Raising a lower bound a few operators at a time: one Se–H σ bond and one lone pair of the molecule F[SeH](F)F with its Se–F4 bond stretched to 4.50 Å

The molecule F₃HSe (SMILES F[SeH](F)F, with its heavy atoms numbered from the left), with its Se–F4 bond stretched from 1.86 to 4.50 Å. Bond lengths in Å: Se–H 1.45. We keep 4 electrons in 3 localized RHF/def2-SVP orbitals, and freeze the other 58. Filled in the mean field: 1 = σ(Se–H), 2 = sp(Se). Empty: 3 = σ*(Se–H).

Let a_p and b_p remove an up and a down electron from orbital p, and E_pq = a_p†a_q + b_p†b_q. Then H = Σ h_pq E_pq + ½ Σ (pq|rs) (E_pq E_rs − δ_qr E_ps) is defined by these rounded integrals, with h_pq = h_qp and (pq|rs) = (qp|rs) = (rs|pq). Any others are set to zero. That can drop small repulsion integrals. With that and the rounding, this H is only a model of the active space. Energies are in millihartree.
h11 = −2202, h22 = −2137, h33 = −1437, h12 = −207, h13 = −81, h23 = −88
(11|11) = 624, (11|22) = 351, (11|33) = 523, (22|22) = 565, (22|33) = 349, (33|33) = 501
(12|12) = 19, (13|13) = 123, (23|23) = 38
(11|12) = 35, (11|13) = −48, (11|23) = 62, (22|12) = −2, (22|13) = 76, (22|23) = −24, (33|12) = 14, (33|13) = −72, (33|23) = 40
(12|13) = 13, (12|23) = 23, (13|23) = −12

E₀ is the lowest energy of this finite-basis H for N↑ = 2 up and N↓ = 2 down electrons. Write u_p = a_p†a_p and d_p = b_p†b_p for the occupations. ⟨H⟩ is linear in the moments, the expectation values of normal-ordered products, which make up the reduced density matrices (RDMs). As H is real, we can take the state to be real, so that a product and its adjoint have the same moment. We also average every state over exchanging up and down, so that ⟨d1⟩ = ⟨u1⟩ and so on. Minimizing ⟨H⟩ over all values of the moments that meet a chosen set of necessary conditions is a semidefinite program, and gives a lower bound (the variational 2-RDM method, or bootstrap).

The N-representability conditions that we impose are:
- Sum rules: ⟨(N↑ − 2)X⟩ = ⟨(N↓ − 2)X⟩ = 0, where X is 1, a_p†a_q or b_p†b_q.
- Box bounds: a product of occupations has a moment between 0 and 1, and any other moment is within ±0.5.
- ⟨A†A⟩ ≥ 0 for each single operator A that is a product of one or two creators or annihilators.
- The square O†O has ⟨O†O⟩ ≥ 0 for every real combination O of the operators in a chosen basis, so that their moment matrix ⟨A†B⟩ is positive semidefinite. It has a block for each way of changing N↑ and N↓, up to exchanging them: a†a (with b†b and 1), a†b, aa, ba, a†a†, a†b†, a and a†. Complete blocks give the P (pair), Q (hole pair) and G (particle–hole) conditions. With only two holes, Q alone would already be exact.

This H is small enough to diagonalize, so we do that first. To make a trial state, we take the main kets of the exact lowest state, and optimize and round their amplitudes. This trial state, which we don't normalize, gives an upper bound. In its kets, pq creates the singlet pair a_p†b_q† + a_q†b_p†, and pp creates a_p†b_p†.
ψ = 500|11 22⟩ − 47|22 33⟩ − 12|11 33⟩ − 12|12 33⟩ + 3|11 23⟩
Its energy is U ≈ −6136.135, and its correlation energy, counted from its first ket, is 13.1. The orbitals hold 1.98, 2.00 and 0.02 electrons. By the gap we mean U minus the lower bound, and by a gain or loss a rise or fall of the lower bound. We also solve with complete blocks beforehand, and use that bound and E₀ to judge our progress and decide when to stop.

We start with an empty basis. The bound is then −7646.

At each step we look for single operators or small groups that would rule out the current minimizer, and shortlist them, mainly by cheap estimates that use ψ. We try each candidate by solving again, and keep the one that raises the bound most per operator. Those that we show or work through are picked afterwards: the winner, and a sample that favours large gains and violations. Choices are made before rounding, and ties or very near ties are broken arbitrarily. Gains, losses and computed bounds follow from the rounded gaps, so a very small gain or loss shows as zero. Moments, matrix entries, weights and other diagnostics are each rounded from unrounded values, so they can disagree in the last digits, or show as zero when small. Numbers are computed in floating point unless they are called proved. Proved bounds are rounded outwards, and the windows between them come from the printed numbers, as do percentages. By the minimizer we mean the optimal moments, taken near their analytic centre if they aren't unique.

The dual solution is a certificate: it writes ⟨H⟩ as the bound plus nonnegative terms, such as weighted squares. A term's slack is its value in ψ, so the slacks add up to the gap and show where the bound, or ψ, falls short. In a tight certificate, an operator's square can therefore have a large weight only if the operator nearly annihilates ψ. A certificate's split into squares isn't unique, so squares that we quote in different places can come from different splits.

Step 1. The gap is 1510. We try 22 candidates, and show 8.
Terms with most slack, taking at most one from each block: 344(0.5 − ⟨d3a1†a3⟩) has 172; 248(0.5 + ⟨d2a1†a3⟩) has 124; 248(0.5 − ⟨d1a1†a3⟩) has 124.
(a) The minimizer has ⟨d2a2†a3⟩ = 0.5 (0.01 in ψ; coefficient −96 in ⟨H⟩, counting every term with this moment), ⟨a2†a3⟩ = −0.25 (0.01 in ψ; coefficient −352 in ⟨H⟩), ⟨a2†b3†b2a3⟩ = −0.5 (0.00 in ψ; coefficient 76 in ⟨H⟩), ⟨u2⟩ = 1, ⟨u3⟩ = 0, ⟨u2d2⟩ = 1 and ⟨u2d3⟩ = 0. For O = a2†b2† − 0.9 a2†b3† − 0.9 a3†b2†,
⟨O†O⟩ = [1 − 2⟨u2⟩ + ⟨u2d2⟩] + 1.62[1 − ⟨u2⟩ − ⟨u3⟩ + ⟨u2d3⟩] − 3.6[⟨d2a2†a3⟩ − ⟨a2†a3⟩] + 1.62⟨a2†b3†b2a3⟩ = 0.00 + 0.00 − 2.70 − 0.81 = −3.51, against less than 0.01 in ψ.
Adding a2†b2†, a2†b3† and a3†b2† would constrain ⟨d2a2†a3⟩ and ⟨a2†b3†b2a3⟩, whose box-bound terms have slack 86 + 38 = 124. They gain 205.
(b) The minimizer has ⟨d2a1†a3⟩ = −0.5 (0.00 in ψ; coefficient 304 in ⟨H⟩), ⟨a1†a3⟩ = 0.25 (0.00 in ψ; coefficient −324 in ⟨H⟩), ⟨u1⟩ = 1 and ⟨u1d2⟩ = 1. For O = a2†b1 − a2†b3,
⟨O†O⟩ = [⟨u1⟩ − ⟨u1d2⟩] + [⟨u3⟩ − ⟨u2d3⟩] − 2[⟨a1†a3⟩ − ⟨d2a1†a3⟩] = 0.00 + 0.00 − 1.50 = −1.50, against less than 0.01 in ψ.
Adding a2†b1 and a2†b3 would constrain ⟨d2a1†a3⟩, whose box-bound term has slack 124. They gain 372.
(c) For O = a1†b2† + a3†b2†,
⟨O†O⟩ = [1 − ⟨u1⟩ − ⟨u2⟩ + ⟨u1d2⟩] + [1 − ⟨u2⟩ − ⟨u3⟩ + ⟨u2d3⟩] + 2[⟨d2a1†a3⟩ − ⟨a1†a3⟩] = 0.00 + 0.00 − 1.50 = −1.50, against less than 0.01 in ψ.
Adding a1†b2† and a3†b2† would constrain ⟨d2a1†a3⟩, whose box-bound term has slack 124. They gain 372.
Gains from other candidates: a1†b1, a2†b2 and a2†b3 → 212; b3a1, b1a3 and b3a3 → 295; b3a1, b2a3 and b3a3 → 237; a1†b2†, a2†b1† and a3†b2† → 437; a2†b1† and a2†b3† → 372.
We keep a2†b1 and a2†b3. Since a2†b3 puts an electron into the nearly full sp(Se), it nearly annihilates ψ, and its square averages to only 0.0011 there. The new certificate has a2†b3 in the square of a2†b3 − 0.71 a2†b1, with weight 350.

Step 2. The gap is 1138. We try 22 candidates, and show 11.
(a) The minimizer has ⟨a1†b3†b2a3⟩ = 0.5 (0.00 in ψ; coefficient −48 in ⟨H⟩), ⟨u1⟩ = 1, ⟨u3⟩ = 0, ⟨u1d2⟩ = 1 and ⟨u3d3⟩ = 0. For O = a2†b1 + a3†b3,
⟨O†O⟩ = [⟨u1⟩ − ⟨u1d2⟩] + [⟨u3⟩ − ⟨u3d3⟩] − 2⟨a1†b3†b2a3⟩ = 0.00 + 0.00 − 1.00 = −1.00, against less than 0.01 in ψ.
Adding a3†b3 would constrain ⟨d3a2†a3⟩ and ⟨a1†b3†b2a3⟩, whose box-bound terms have slack 41 + 24 = 65. It gains 65.
(b) The minimizer has ⟨d2a2†a3⟩ = 0.5 (0.01 in ψ; coefficient −96 in ⟨H⟩), ⟨a2†a3⟩ = −0.25 (0.01 in ψ; coefficient −352 in ⟨H⟩), ⟨u2⟩ = 1, ⟨u2d2⟩ = 1 and ⟨u2d3⟩ = 0. For O = a2†b2 + a2†b3,
⟨O†O⟩ = [⟨u2⟩ − ⟨u2d2⟩] + [⟨u3⟩ − ⟨u2d3⟩] + 2[⟨a2†a3⟩ − ⟨d2a2†a3⟩] = 0.00 + 0.00 − 1.50 = −1.50, against less than 0.01 in ψ.
Adding a2†b2 would constrain ⟨a1†a2⟩, ⟨d2a2†a3⟩ and ⟨d2a1†a2⟩, whose box-bound terms have slack 110 + 86 + 74 = 270. It gains 167.
(c) The minimizer has ⟨a1†b3†b1a3⟩ = −0.5 (0.00 in ψ; coefficient 246 in ⟨H⟩) and ⟨u1d3⟩ = 0. For O = b3a1 + b1a3,
⟨O†O⟩ = 2⟨u1d3⟩ + 2⟨a1†b3†b1a3⟩ = 0.00 − 1.00 = −1.00, against less than 0.01 in ψ.
Adding b3a1 and b1a3 would constrain ⟨a1†b3†b1a3⟩, whose box-bound term has slack 123. They gain 123.
Gains from other candidates: a2†a1, u2 and b2†b3 → 293; b2†b1 and d3 → 264; a1†b1 and a1†b3 → 253; a1†b3 → 68; a2†b2 and a3†b3 → 273; a3†b1 → 104; a1†b1† and a1†b2† → 42; a1†b3† and a3†b1† → 123.
We keep a2†b2, which flips the spin in sp(Se).

Step 3. The gap is 971. We try 22 candidates, and show 11.
Terms with most slack: 296(0.5 − ⟨d2a1†a2⟩) has 148; 246(0.5 + ⟨a1†b3†b1a3⟩) has 123; 246(0.5 + ⟨a1†b1†b3a3⟩) has 100.
(a) The minimizer has ⟨a1†b1†b2a2⟩ = −0.5 (0.00 in ψ; coefficient 38 in ⟨H⟩), ⟨u1⟩ = 1, ⟨u2⟩ = 1 and ⟨u1d2⟩ = 1. For O = a1†b2 − a2†b1,
⟨O†O⟩ = [⟨u2⟩ − ⟨u1d2⟩] + [⟨u1⟩ − ⟨u1d2⟩] + 2⟨a1†b1†b2a2⟩ = 0.00 + 0.00 − 1.00 = −1.00, against 0.01 in ψ.
Adding a1†b2 would constrain ⟨d2a1†a2⟩, ⟨a1†b3†b2a2⟩ and ⟨a1†b1†b2a2⟩, whose box-bound terms have slack 148 + 46 + 19 = 213. It gains 361.
(b) The minimizer has ⟨a1†b3†b1a3⟩ = −0.5 (0.00 in ψ; coefficient 246 in ⟨H⟩), ⟨u3⟩ = 0 and ⟨u1u3⟩ = 0. For O = a1†a3 + b1†b3,
⟨O†O⟩ = 2[⟨u3⟩ − ⟨u1u3⟩] + 2⟨a1†b3†b1a3⟩ = 0.00 − 1.00 = −1.00, against 0.02 in ψ.
Adding a1†a3 and b1†b3 would constrain ⟨a1†b3†b1a3⟩, whose box-bound term has slack 123. They gain 123.
(c) The minimizer has ⟨d3a1†a3⟩ = 0.5 (0.00 in ψ; coefficient −288 in ⟨H⟩), ⟨d1a1†a3⟩ = −0.33 (0.00 in ψ; coefficient −192 in ⟨H⟩), ⟨u1d1⟩ = 1, ⟨u1d3⟩ = 0, ⟨u3d3⟩ = 0 and ⟨a1†a3⟩ = 0.17. For O = a1†b1 − a1†b3 − a3†b3,
⟨O†O⟩ = [⟨u1⟩ − ⟨u1d1⟩] + [⟨u3⟩ − ⟨u1d3⟩] + [⟨u3⟩ − ⟨u3d3⟩] − 2[⟨a1†a3⟩ − ⟨d1a1†a3⟩] + 2⟨a1†b3†b1a3⟩ − 2⟨d3a1†a3⟩ = 0.00 + 0.00 + 0.00 − 1.00 − 1.00 − 1.00 = −3.00, against 0.01 in ψ.
Adding a1†b1, a1†b3 and a3†b3 would constrain ⟨a1†b3†b1a3⟩, ⟨d3a1†a3⟩, ⟨a1†b2†b3a2⟩, ⟨d3a2†a3⟩ and 6 more, whose box-bound terms have slack 123 + 48 + 46 + 44 + 175 = 436. They gain 732, and separately they gain 45, 114 and 106.
Gains from other candidates: a1†a2, u3 and b1†b2 → 357; a1†b1 → 45; a1†b2, a1†b3 and a3†b3 → 629; a1†b3 → 114; a3†b2 → 81; a3†b3 → 106; b3a1 and b1a3 → 123; a1†b3† and a3†b1† → 123.
We keep a1†b2, which moves an electron from sp(Se) to σ(Se–H) and flips its spin. The operator a1†b2 + 3.2 a2†b2 puts an electron into the combination of orbitals φ1 + 3.2φ2 (where φ_p is orbital p), which already holds 1.00 up electrons. So its square averages to only 0.00066 in ψ, against 0.0087 for a1†b2 alone. The new certificate has a1†b2 in the square of a1†b2 + 0.78 a2†b2 − 0.12 a2†b3 − 0.05 a2†b1, with weight 390, and its cross terms with a1†b2 supply all of the coefficient 92 of ⟨a1†b3†b2a2⟩ in ⟨H⟩.

Step 4. The gap is 610. We try 22 candidates, and show 7.
(a) The minimizer has ⟨a1†b1†b3a3⟩ = −0.5 (−0.09 in ψ; coefficient 246 in ⟨H⟩), ⟨u1⟩ = 1, ⟨u3⟩ = 0, ⟨u1d1⟩ = 1 and ⟨u3d3⟩ = 0. For O = a1†b1† + 0.4 a3†b3†,
⟨O†O⟩ = [1 − 2⟨u1⟩ + ⟨u1d1⟩] + 0.16[1 − 2⟨u3⟩ + ⟨u3d3⟩] + 0.8⟨a1†b1†b3a3⟩ = 0.00 + 0.16 − 0.40 = −0.24, against 0.093 in ψ.
Adding a1†b1† and a3†b3† would constrain ⟨a1†b1†b3a3⟩, whose box-bound term has slack 100. They gain 111.
(b) The minimizer has ⟨a1†b3†b1a3⟩ = −0.5 (0.00 in ψ; coefficient 246 in ⟨H⟩) and ⟨u1u3⟩ = 0. For O = a1†a3 + b1†b3,
⟨O†O⟩ = 2[⟨u3⟩ − ⟨u1u3⟩] + 2⟨a1†b3†b1a3⟩ = 0.00 − 1.00 = −1.00, against 0.02 in ψ.
Adding a1†a3 and b1†b3 would constrain ⟨a1†b3†b1a3⟩, whose box-bound term has slack 123. They gain 123.
Gains from other candidates: a1†b1, a1†b3 and a3†b3 → 436; a1†b3 → 158; a3†b3 → 106; b3a1 and b1a3 → 123; a1†b3† and a3†b1† → 123.
We keep a1†b3, which moves an electron from σ*(Se–H) to σ(Se–H) and flips its spin. The operator a1†b3 + 3.2 a2†b3 puts an electron into the combination of orbitals φ1 + 3.2φ2, which already holds 1.00 up electrons. So its square averages to only 0.0031 in ψ, against 0.0093 for a1†b3 alone. The new certificate has a1†b3 in the square of a1†b3 − 0.42 a2†b2 − 0.41 a1†b2 + 0.39 a2†b3 + …, with weight 109, and its cross terms with a1†b3 supply all of the coefficient 92 of ⟨a1†b2†b3a2⟩ in ⟨H⟩.

Step 5. The gap is 452. We try 22 candidates.
Terms with most slack: 246(0.5 + ⟨a1†b3†b1a3⟩) has 123; 246(0.5 + ⟨a1†b1†b3a3⟩) has 100.
The off-diagonal moments that lower the minimizer's energy most, relative to ψ, are ⟨a2†a3⟩ = 0.5 (0.01 in ψ; coefficient −352 in ⟨H⟩), ⟨d3a1†a3⟩ = 0.5 (0.00 in ψ; coefficient −288 in ⟨H⟩) and ⟨a1†b3†b1a3⟩ = −0.5 (0.00 in ψ; coefficient 246 in ⟨H⟩).
As a check, we then solve for each operator not yet in block a†b, with these gains: a1†b1 → 93; a3†b1 → 136; a3†b2 → 62; a3†b3 → 110.
The best of these is also the best of our candidates. We keep a3†b1, which moves an electron from σ(Se–H) to σ*(Se–H) and flips its spin. To see why a1†b3 and a3†b1 go together, note that a1†b3|22 33⟩ = −a3†b1|11 22⟩. These kets have amplitudes −47 and 500 in ψ, so they cancel in a1†b3 − 0.094 a3†b1. Its square averages to 0.00057 in ψ, against 0.0093 for a1†b3 alone. The new certificate has a3†b1 in the square of a1†b3 − 0.2 a2†b3 − 0.11 a3†b1 − 0.07 a2†b2 + …, with weight 1130, and its cross terms with a3†b1 supply all of the coefficient 246 of ⟨a1†b1†b3a3⟩ in ⟨H⟩.

Step 6. The gap is 316. We try 22 candidates, and show 9.
Terms with most slack: 246(0.5 + ⟨a1†b3†b1a3⟩) has 123; 96(0.5 − ⟨d3a1†a3⟩) has 48; 76(0.5 + ⟨a2†b3†b2a3⟩) has 38.
(a) The minimizer has ⟨a1†b3†b1a3⟩ = −0.5 (0.00 in ψ; coefficient 246 in ⟨H⟩), ⟨u3⟩ = 0.01 and ⟨u1u3⟩ = 0.00. For O = a1†a3 + b1†b3,
⟨O†O⟩ = 2[⟨u3⟩ − ⟨u1u3⟩] + 2⟨a1†b3†b1a3⟩ = 0.02 − 1.00 = −0.98, against 0.02 in ψ.
Adding a1†a3 and b1†b3 would constrain ⟨a1†b3†b1a3⟩, whose box-bound term has slack 123. They gain 120.
(b) The minimizer has ⟨a1†b3†b2a3⟩ = 0.5 (0.00 in ψ; coefficient −48 in ⟨H⟩), ⟨u1⟩ = 0.99, ⟨u1d2⟩ = 0.99 and ⟨u3d3⟩ = 0.01. For O = a2†b1 + a3†b3,
⟨O†O⟩ = [⟨u1⟩ − ⟨u1d2⟩] + [⟨u3⟩ − ⟨u3d3⟩] − 2⟨a1†b3†b2a3⟩ = 0.00 + 0.00 − 1.00 = −1.00, against less than 0.01 in ψ.
Adding a3†b3 would constrain ⟨d3a1†a3⟩, ⟨a2†b3†b2a3⟩ and ⟨a1†b3†b2a3⟩, whose box-bound terms have slack 48 + 38 + 24 = 110. It gains 110.
(c) The minimizer has ⟨u1d3⟩ = 0.00. For O = b3a1 + b1a3,
⟨O†O⟩ = 2⟨u1d3⟩ + 2⟨a1†b3†b1a3⟩ = 0.00 − 1.00 = −1.00, against less than 0.01 in ψ.
Adding b3a1 and b1a3 would constrain ⟨a1†b3†b1a3⟩, whose box-bound term has slack 123. They gain 122.
Gains from other candidates: a1†a3, b1†b2 and d3 → 73; a1†b1 → 93; b1a3 and b3a3 → 47; a1†b1†, a1†b3† and a3†b1† → 171; a1†b3† and a3†b1† → 123; a2†b3† and a3†b1† → 24.
We keep a3†b3, which flips the spin in σ*(Se–H). The new certificate has a3†b3 in the square of a3†b3 + 0.25 a1†b3 + 0.23 a2†b1 − 0.2 a2†b2 + …, with weight 191, and its cross terms with a3†b3 supply −96 of the coefficient −288 of ⟨d3a1†a3⟩ in ⟨H⟩.

Step 7. The gap is 206.4. We try 22 candidates, and show 9.
(a) The minimizer has ⟨a1†b3†b1a3⟩ = −0.5 (0.00 in ψ; coefficient 246 in ⟨H⟩), ⟨u1⟩ = 0.99, ⟨u3⟩ = 0.01, ⟨u1d1⟩ = 0.99 and ⟨u3d3⟩ = 0.01. For O = a1†b1 − a3†b3,
⟨O†O⟩ = [⟨u1⟩ − ⟨u1d1⟩] + [⟨u3⟩ − ⟨u3d3⟩] + 2⟨a1†b3†b1a3⟩ = 0.00 + 0.00 − 1.00 = −1.00, against less than 0.01 in ψ.
Adding a1†b1 would constrain ⟨a1†b3†b1a3⟩, ⟨a1†b2†b1a3⟩ and ⟨a1†b2†b1a2⟩, whose box-bound terms have slack 123 + 26 + 19 = 168. It gains 168.3.
(b) The minimizer has ⟨u1d3⟩ = 0.00. For O = a1†b3† + a3†b1†,
⟨O†O⟩ = 2[1 − ⟨u1⟩ − ⟨u3⟩ + ⟨u1d3⟩] + 2⟨a1†b3†b1a3⟩ = 0.00 − 1.00 = −1.00, against 0 in ψ.
Adding a1†b3† and a3†b1† would constrain ⟨a1†b3†b1a3⟩, whose box-bound term has slack 123. They gain 123.0.
(c) The minimizer has ⟨a1†b2†b1a3⟩ = −0.5 (0.00 in ψ; coefficient 52 in ⟨H⟩), ⟨u2⟩ = 1.00, ⟨u1u2⟩ = 0.99 and ⟨u1u3⟩ = 0.00. For O = a1†a3 + b1†b2,
⟨O†O⟩ = [⟨u3⟩ − ⟨u1u3⟩] + [⟨u2⟩ − ⟨u1u2⟩] + 2⟨a1†b2†b1a3⟩ = 0.01 + 0.01 − 1.00 = −0.98, against 0.02 in ψ.
Adding a1†a3 and b1†b2 would constrain ⟨a1†b2†b1a3⟩, whose box-bound term has slack 26. They gain 25.5.
Gains from other candidates: a1†a2 and b1†b3 → 25.5; a1†a3 and b1†b3 → 119.9; a3†b2 → 36.8; b3a1, b1a2 and b1a3 → 145.6; b3a1 and b1a3 → 122.4; a1†b3† and a2†b1† → 26.0.
We keep a1†b1, which flips the spin in σ(Se–H). The new certificate has a1†b1 in the square of a1†b1 − 0.4 a1†b2 + 0.37 a2†b1 − 0.16 a3†b3 + …, with weight 764, and its cross terms with a1†b1 supply all of the coefficient 246 of ⟨a1†b3†b1a3⟩ in ⟨H⟩.

Step 8. The gap is 38.1. We try 22 candidates, and show 5.
Terms with most slack: 76(0.5 + ⟨a2†b2†b3a3⟩) has 36.
(a) The minimizer has ⟨a2†b2†b3a3⟩ = −0.5 (−0.02 in ψ; coefficient 76 in ⟨H⟩), ⟨u2⟩ = 1.00, ⟨u3⟩ = 0.01 and ⟨u2d3⟩ = 0.01. For O = a2†b3 − 0.4 a3†b2,
⟨O†O⟩ = [⟨u3⟩ − ⟨u2d3⟩] + 0.16[⟨u2⟩ − ⟨u2d3⟩] + 0.8⟨a2†b2†b3a3⟩ = 0.00 + 0.16 − 0.40 = −0.24, against 0.14 in ψ.
Adding a3†b2 would constrain ⟨a2†b2†b3a3⟩, whose box-bound term has slack 36.2. It gains 37.2.
(b) The minimizer has ⟨u2d2⟩ = 1.00 and ⟨u3d3⟩ = 0.01. For O = a2†b2† + 0.4 a3†b3†,
⟨O†O⟩ = [1 − 2⟨u2⟩ + ⟨u2d2⟩] + 0.16[1 − 2⟨u3⟩ + ⟨u3d3⟩] + 0.8⟨a2†b2†b3a3⟩ = 0.00 + 0.16 − 0.40 = −0.24, against 0.14 in ψ.
Adding a2†b2† and a3†b3† would constrain ⟨a2†b2†b3a3⟩, whose box-bound term has slack 36.2. They gain 36.4.
(c) The minimizer has ⟨u2u3⟩ = 0.01. For O = b2†b3 + 0.4 a3†a2,
⟨O†O⟩ = [⟨u3⟩ − ⟨u2u3⟩] + 0.16[⟨u2⟩ − ⟨u2u3⟩] + 0.8⟨a2†b2†b3a3⟩ = 0.00 + 0.16 − 0.40 = −0.24, against 0.14 in ψ.
Adding a3†a2 and b2†b3 would constrain ⟨a2†b2†b3a3⟩, whose box-bound term has slack 36.2. They gain 34.1.
Gains from other candidates: a2†a3 and b3†b2 → 34.1; b2a2 and b3a3 → 28.7.
We keep a3†b2, which moves an electron from sp(Se) to σ*(Se–H) and flips its spin. Note that a2†b3|11 33⟩ = −a3†b2|11 22⟩. These kets have amplitudes −12 and 500 in ψ, so they cancel in a2†b3 − 0.024 a3†b2. Its square averages to 0.00057 in ψ, against 0.0011 for a2†b3 alone. The new certificate has a3†b2 in the square of a2†b3 − 0.51 a1†b3 − 0.15 a1†b1 − 0.05 a3†b2 + …, with weight 768, and its cross terms with a3†b2 supply all of the coefficient 76 of ⟨a2†b2†b3a3⟩ in ⟨H⟩.

If a square averages to −v at the minimizer, forcing it up to zero should raise the bound by about kv²/2, where k is its stiffness. A new operator often gains more than that, since it allows other squares too. One extra solve gives the stiffness of every square: 1/k = gᵀ(∇²Φ)⁻¹g, where g is the gradient of that average with respect to the independent moments, and Φ = −μ Σ log det is the interior-point solver's barrier, summed over the blocks and scalar inequalities, at the central path's point with μ = gap/200. These estimates can be a poor guide, so we leave them out at steps where box bounds account for much of the gap, and out of a step's table, or its set of worked examples, if that has an estimate far above the gap.

Step 9. The gap is 0.894. We try 22 candidates, and show 7.
Terms with most slack: the square of a2†b1 + 0.53 a1†b1 + 0.53 a1†b3 + 0.44 a2†b3 + … with weight 445 has 0.59.
(a) The minimizer has ⟨a1†b1†b2a2⟩ = −0.0001 (0.0022 in ψ; coefficient 38 in ⟨H⟩) and ⟨a2†b2†b3a3⟩ = −0.039 (−0.024 in ψ; coefficient 76 in ⟨H⟩). For A = a1†b1†, B = a2†b2† and C = a3†b3†,
⟨A†A⟩ = 1 − 2⟨u1⟩ + ⟨u1d1⟩ = 0.008
⟨A†B⟩ = ⟨a1†b1†b2a2⟩ = −0.0001, ⟨B†B⟩ = 1 − 2⟨u2⟩ + ⟨u2d2⟩ = 0.000
⟨A†C⟩ = ⟨a1†b1†b3a3⟩ = −0.096, ⟨B†C⟩ = ⟨a2†b2†b3a3⟩ = −0.039, ⟨C†C⟩ = 1 − 2⟨u3⟩ + ⟨u3d3⟩ = 0.99
So O = A + B + 0.1C has ⟨O†O⟩ = −0.0093, against 0.00032 in ψ.
Adding a1†b1†, a2†b2† and a3†b3† would give the enlarged matrix the lowest eigenvalue −0.0053, whose eigenvector's square has stiffness 62000, which suggests a gain of 0.87. They gain 0.868.
(b) The minimizer has ⟨u1u3⟩ = 0.0022 (0.0012 in ψ) and ⟨u3a1†a2⟩ = 0.0035 (0.0028 in ψ; coefficient 104 in ⟨H⟩). For A = b1†b3, B = b2†b3 and C = a3†a1,
⟨A†A⟩ = ⟨u3⟩ − ⟨u1u3⟩ = 0.00990
⟨A†B⟩ = −⟨u3a1†a2⟩ = −0.00348, ⟨B†B⟩ = ⟨u3⟩ − ⟨u2u3⟩ = 0.0022
⟨A†C⟩ = ⟨a1†b1†b3a3⟩ = −0.0964, ⟨B†C⟩ = ⟨a1†b2†b3a3⟩ = 0.0213, ⟨C†C⟩ = ⟨u1⟩ − ⟨u1u3⟩ = 0.99
So O = A + 0.7B + 0.08C has ⟨O†O⟩ = −0.00060, against 0.000077 in ψ.
Adding a3†a1, b1†b3 and b2†b3 would give eigenvalue −0.00043 and stiffness 1800000, so we expect 0.17. They gain 0.144.
(c) The minimizer has ⟨a1†b1†b3a3⟩ = −0.0964 (−0.0930 in ψ; coefficient 246 in ⟨H⟩). For A = a1†b1† and B = a3†b3†,
⟨A†A⟩ = 1 − 2⟨u1⟩ + ⟨u1d1⟩ = 0.0079
⟨A†B⟩ = ⟨a1†b1†b3a3⟩ = −0.096, ⟨B†B⟩ = 1 − 2⟨u3⟩ + ⟨u3d3⟩ = 0.99
So O = A + 0.1B has ⟨O†O⟩ = −0.0014, against 0.00004 in ψ.
Adding a1†b1† and a3†b3† would give eigenvalue −0.0015 and stiffness 430000, so we expect 0.48. They gain 0.848.
Gains from other candidates: a1†a3, a2†a3 and b3†b1 → 0.144; a2†b2†, a3†b1† and a3†b3† → 0.868; a2†b2† and a3†b2† → 0.127; a2†b2† and a3†b3† → 0.803.
We keep a1†b1† and a3†b3†. Note that a1†b1†|22 33⟩ = a3†b3†|11 22⟩. These kets have amplitudes −47 and 500 in ψ, so they cancel in a1†b1† + 0.094 a3†b3†. Its square averages to 0 in ψ, against 0.0087 for a1†b1† alone. The new certificate has a3†b3† in the square of a1†b1† + 0.1 a3†b3†, with weight 1297, and its cross terms with a3†b3† supply all of the coefficient 246 of ⟨a1†b1†b3a3⟩ in ⟨H⟩.

With 11 operators added, the bound is −6136.181 and the gap is 0.046. We stop here, because little is left to gain in this way.

To judge what completing one block would gain, we can add up kv²/2 over the negative eigenvectors that it would have at the last minimizer:
block | lowest eigenvalue | Σ kv²/2 | gain
a†a | −0.000086 | 0.011 | 0.008
aa | 0.0003 | 0 | 0.000
ba | 0.0002 | 0 | 0.000
a†a† | 0 | 0 | 0.000
a†b† | −0.0013 | 0.037 | 0.020
Completing every block, which gives all of P, Q and G, would leave a gap of 0.026. Adding the T1 and T2 conditions as well, ⟨O†O + OO†⟩ ≥ 0 for every cubic O, would leave 0.026.

Call an orbital full if it holds over 1.5 electrons in ψ, empty if under 0.5, and otherwise half-full. This is what the bound loses when a whole class of operators is taken out of the basis, leaving aside the constant and any linear operators:
takes electrons from | puts them into | operators | loss
full | full | 4 | 1080
empty | full | 2 | 321
full | empty | 2 | 62.3
empty | empty | 1 | 185.4
– | full, full | 1 | 0.848
– | empty, empty | 1 | 0.848

For a proof in whole numbers, we take the conditions that we chose, and leave out operators or split blocks wherever that loses little. We then search for whole numbers near their sum-of-squares certificate for 40⟨H⟩, by lattice reduction and simulated annealing. Each Gram matrix Z below is given by its lower triangle. It is positive semidefinite, since in Gaussian elimination every pivot is positive, and so Σ Z_AB ⟨A†B⟩ ≥ 0.

a2†b3: 68567
a3†b3: 1175 32828
a2†b2: 6089 −1520 21519
a1†b1: −1117 −4920 −760 16807
a2†b1: −10693 −133 −558 6083 4410
a1†b2: −2077 1093 5733 −3868 −760 2592
a1†b3: 3919 1154 −2216 −718 −1090 −730 1535
a3†b2: −1520 −271 −65 77 237 48 −88 36
a3†b1: 1048 41 376 −7 −126 50 −65 −24 29
Pivots: 68567, 32808, 20898, 16018, 537, 14, 819, 0.005, 0.06

a1†b1†: 50804
a3†b3†: 4855 464
Pivots: 50804, 0.04

Sum rules: (N↑ − 2)(−97053 + 16819 u1 + 4160 a1†a2 + 8480 a1†a3 + 9779 u2 + 7840 a2†a3 + 15101 u3 − 9037 d1 + 10030 b1†b2 − 9130 b1†b3 + 44119 d2 + 8208 b2†b3 + 52404 d3)
Subtract the averages of all these from 40⟨H⟩. For example, these coefficients of 40⟨H⟩ split as follows:
⟨a1†a2⟩: −33120 = −8900 (a†b) − 24220 (sum rules)
⟨a2†a3⟩: −14080 = 10176 (a†b) − 24256 (sum rules)
⟨u1a2†a3⟩: 7840 = 7840 (sum rules)
⟨d1a2†a3⟩: 9920 = 1712 (a†b) + 8208 (sum rules)
⟨a1†b1†b3a3⟩: 9840 = 130 (a†b) + 9710 (a†b†)
⟨a1†b2†b3a3⟩: −1920 = −1920 (a†b)
⟨d2a2†a3⟩: −3840 = −12048 (a†b) + 8208 (sum rules)
⟨a2†b2†b3a3⟩: 3040 = 3040 (a†b)
The remainder is −245374 − 37⟨u2⟩ − 38⟨u1u2⟩ + 80⟨u1u3⟩ + 37⟨u1d3⟩, which by the box bounds is at least −245449.
So E₀ ≥ −245449/40. The computed bound was −6136.181, so this shorter proof gives up 0.044.

With the trial state, we have proved −6136.225 ≤ E₀ ≤ −6136.135, a window of 0.090, or 0.69% of ψ's correlation energy. Our earlier diagonalization gave E₀ ≈ −6136.161, so the lower bound is off by 0.064 and the upper by 0.026.